Barta's bound for the Heisenberg model on an 8-site fragment of the square lattice

For 8 spins 1/2, H = Σ Sᵢ·Sⱼ over 9 bonds: 1–3, 2–3, 2–5, 3–4, 3–6, 4–7, 5–6, 6–7, 6–8. Bound the lowest energy E with total Sᶻ = 0, and the step from E to the lowest energy with Sᶻ = 1.

Bounds are rounded outwards (lower ones down, upper ones up) unless marked “about”. Errors and the step's range come from the printed bounds.

Rotating the sublattice {1,2,4,6} by π about z (Marshall) makes every exchange element −1/2, so E ≥ min Hψ/ψ for any ψ > 0 on the 70 configurations with 4 spins down. By Lieb–Mattis the ground state has spin (4 − 4)/2 = 0, so E is its energy. If a counts antiparallel bonds, ψ = 1 has Hψ/ψ = 2.25 − a. As a is at most 9 and averages 9×2×4×4/(8×7) = 36/7, −6.75 ≤ E ≤ −2.892.

Take ψ = tᵃ with t = 1.3. Exchanging an antiparallel bond's spins adds −½t^(the change in a) to the diagonal energy. The worst configuration at each a:
a | configurations | down spins of the worst | Hψ/ψ
9 | 2 | {1,2,4,6} | −2.25 − ½(2t⁻² + 2t⁻³ + 4t⁻⁴ + t⁻⁶) ≥ −4.101
7 | 6 | {1,4,5,6} | −1.25 − ½(t² + 2t⁻¹ + 4t⁻²) ≥ −4.048
6 | 16 | {3,4,5,6} | −0.75 − ½(2t + 4) ≥ −4.050
5 | 26 | {1,5,6,7} | −0.25 − ½(3t² + 2t) ≥ −4.085
4 | 14 | {2,4,5,7} | 0.25 − ½(4t²) ≥ −3.130
3 | 6 | {1,2,3,4} | 0.75 − ½(t⁶ + 2t²) ≥ −3.354
So E ≥ −4.101. Raising t worsens the row a = 5, and lowering it a = 9. Numerically, those values of a hold 18% and 34% of the true state's weight.

For comparison, H is the sum of the stars of 1, 2 and 4 bonds around {1,2,4,6}, with the minima −(1 + 2)/4, −(2 + 2)/4 and −(4 + 2)/4, so E ≥ −0.75 − 2×1 − 1.5 = −4.25.

The eigenvector certifies −3.70493 ≤ E ≤ −3.70492. Barta's and Rayleigh's bounds, each optimized, with parameters counted after symmetry and errors relative to that upper end:
  tᵃ (1 parameter): −4.094 (11%) and −3.554 (4.1%)
  a factor per bond (4 parameters): −3.928 (6.0%) and −3.664 (1.1%)
  + pairs at distance 2 (7 parameters): −3.776 (1.9%) and −3.7014 (0.095%)
  + all pairs (8 parameters): −3.776 (1.9%) and −3.7015 (0.092%)
Rayleigh's best t is about 1.442, and at its unrounded value Barta's bound is about −5.8.

With 3 spins down, such functions give [−3.423, −3.379]. So by them alone the singlet–triplet gap lies between −3.423 + 3.7015 = 0.2785 and −3.379 + 3.776 = 0.397. That sector's eigenvector certifies [−3.38215, −3.38214], and the two eigenvectors narrow the difference to [0.32277, 0.32279].